Classical Heisenberg spins on the chain, with J₁, J₃, J₄, J₅ and J₆

The infinite chain has a site at every integer x, and R is the distance between two sites. Each site has a classical unit vector S in three dimensions, and H = Σ J Sᵢ·Sⱼ, counting each pair once, with couplings labelled by symmetry class.

class | R² | example | pairs per site
1 | 1 | 0 to 1 | 1
3 | 9 | 0 to 3 | 1
4 | 16 | −3 to 1 | 1
5 | 25 | −4 to 1 | 1
6 | 36 | −4 to 2 | 1

Bound the ground-state energy per site, E₀, for (J₁, J₃, J₄, J₅, J₆) = (6, 6, −5, 1, 3), (−8, −3, 2, −1, −1), (4, 1, 1, 1, −1) and (−5, 1, 1, 1, −1).

Decimal bounds are rounded outwards (lower ones down, upper ones up). Gaps come from the printed bounds.

The Luttinger–Tisza method relaxes |S| = 1 on every site to ⟨|S|²⟩ = 1 on average. The energy is then a quadratic form in Fourier modes, so E₀ ≥ min λ(k), where λ is Λ = ½ Σ J e^(ik·r), summed over the separations r. Here k·r = ux.
Λ = J₁ cos u + J₃ cos 3u + J₄ cos 4u + J₅ cos 5u + J₆ cos 6u

Symmetric points of the zone give:
k₁ = 0°: J₁ + J₃ + J₄ + J₅ + J₆
k₂ = 180°: J₄ + J₆ − J₁ − J₃ − J₅

For (6, 6, −5, 1, 3), in terms of each class's mean C = ⟨Sᵢ·Sⱼ⟩, the energy per site is E = 6C₁ + 6C₃ − 5C₄ + C₅ + 3C₆ ≥ −21. A squared sum of the spins a, b, c, … of a cluster is never negative, and averaging it over the cluster's symmetry images constrains these means. Brackets give the classes of its pairs. Elaborate squares can do better than simple ones, but are listed only where they match the best bound from λ.
On the straight row a at −3, b at 0, c at 3 [ab, bc in class 3; ac in 6], ⟨|a + 2b + c|²⟩ = 6 + 8C₃ + 2C₆, so L₁ = 3 + 4C₃ + C₆ ≥ 0.
On the straight row a at −4, b at 0, c at 1 [bc in 1; ab in 4; ac in 5], ⟨|3b + c − 2a|²⟩ = 14 + 6C₁ − 12C₄ − 4C₅, so L₂ = 7 + 3C₁ − 6C₄ − 2C₅ ≥ 0.
On the straight row a at −4, b at −3, c at 1, d at 2 [ab, cd in 1; bc in 4; ac, bd in 5; ad in 6], ⟨|a + b + c + d|²⟩ = 4 + 4C₁ + 2C₄ + 4C₅ + 2C₆, so L₃ = 2 + 2C₁ + C₄ + 2C₅ + C₆ ≥ 0. So E + 15 = (3/2)L₁ + L₂ + (3/2)L₃ + (1/2)(1 − C₄) ≥ 0.
In floating point, λ = 11, −15 at the symmetric points. The least found is −15, at k₂.
Collinear spins at azimuth k·r on the site at r, with k = 180°, all at polar angle 90° (as whenever none is given), have C = (−1, −1, 1, −1, 1) and E = −15. So E₀ = −15. Relative to the size of the upper bound, the gaps were 40% (bonds) and 0 (squares). The lower bound used only ⟨|S|²⟩ = 1, so it holds for every mode. The uniform mode has eigenvalue 11, so at magnetization M, E ≥ −15 + 26M², and a field h ≥ 52, which adds −hM, saturates the spins.

For (−8, −3, 2, −1, −1), E = −8C₁ − 3C₃ + 2C₄ − C₅ − C₆ ≥ −15.
On the sites of L₂, ⟨|a + b − 2c|²⟩ = 6 − 4C₁ + 2C₄ − 4C₅, so L₄ = 3 − 2C₁ + C₄ − 2C₅ ≥ 0.
On the straight row −3, 0, 1 [bc in 1; ab in 3; ac in 4], ⟨|2b − a − c|²⟩ = 6 − 4C₁ − 4C₃ + 2C₄, so L₅ = 3 − 2C₁ − 2C₃ + C₄ ≥ 0. So E + 11 = (1/2)L₄ + (3/2)L₅ + 4(1 − C₁) + (1 − C₆) ≥ 0.
Here λ = −11, 13 at the symmetric points. The least found is −11, at k₁.
Collinear spins with k = 0° have C = (1, 1, 1, 1, 1) and E = −11. So E₀ = −11. The gaps were 36% (bonds) and 0 (squares).

For (4, 1, 1, 1, −1), E = 4C₁ + C₃ + C₄ + C₅ − C₆ ≥ −8.
On the sites of L₅, ⟨|a + 2b + c|²⟩ = 6 + 4C₁ + 4C₃ + 2C₄, so L₆ = 3 + 2C₁ + 2C₃ + C₄ ≥ 0.
On the sites of L₂, ⟨|a + b + 2c|²⟩ = 6 + 4C₁ + 2C₄ + 4C₅, so L₇ = 3 + 2C₁ + C₄ + 2C₅ ≥ 0. So E + 6 = (1/2)L₆ + (1/2)L₇ + 2(1 + C₁) + (1 − C₆) ≥ 0.
Here λ = 6, −6 at the symmetric points. The least found is −6, at k₂.
Collinear spins with k = 180° have C = (−1, −1, 1, −1, 1) and E = −6. So E₀ = −6. The gaps were 33% (bonds) and 0 (squares).

For (−5, 1, 1, 1, −1), E = −5C₁ + C₃ + C₄ + C₅ − C₆ ≥ −9.
On the straight row a at −1, b at 0, c at 3, d at 4 [ab, cd in 1; bc in 3; ac, bd in 4; ad in 5], ⟨|a − b + c − d|²⟩ = 4 − 4C₁ − 2C₃ + 4C₄ − 2C₅, so L₈ = 2 − 2C₁ − C₃ + 2C₄ − C₅ ≥ 0.
On the straight row a at −2, b at 0, c at 1, d at 2 [bc, cd in 1; ab, bd in a further class 2, with R² = 4; ac in 3; ad in 4], L₉ = ⟨|a − b + 2c − d|²⟩ = 7 − 8C₁ + 4C₃ − 2C₄ ≥ 0.
On the straight row −5, 0, 1 [bc in 1; ab in 5; ac in 6], ⟨|a + 2b − c|²⟩ = 6 − 4C₁ + 4C₅ − 2C₆, so L₁₀ = 3 − 2C₁ + 2C₅ − C₆ ≥ 0.
On the sites of L₁₀, L₁₁ = ⟨|a + b − c|²⟩ = 3 − 2C₁ + 2C₅ − 2C₆ ≥ 0. So E + 25/4 = (9/44)L₁ + (8/11)L₈ + (5/22)L₉ + (23/44)L₁₀ + (15/44)L₁₁ ≥ 0.
Here λ = −3, 3 at the symmetric points. Along k = q, with t = cos q, λ = −32t⁶ + 16t⁵ + 56t⁴ − 16t³ − 26t² − 3t + 2, which is least at t = 0.6905. The least found is −5.9621, at k = 46.3°. A grid of N steps along each reciprocal period misses at most B(2π/N)²/8, where B sums bounds on Λ's second derivatives in those phases. With B = 91, the grids N = 8, 64, 8192 (refined only where needed, in interval arithmetic) have the least λ = −5.9497, −5.9497, −5.9621, and so prove E₀ ≥ −13.0, −6.060, −5.9622.
Coplanar spins with k = 46.3° have C = (0.69088, −0.75356, −0.99588, −0.62251, 0.13572) and E ≤ −5.9620. So −5.9622 ≤ E₀ ≤ −5.9620. The gaps were 51% (bonds), 4.8% (squares) and 0.0034% (Luttinger–Tisza, all from the grid and rounding).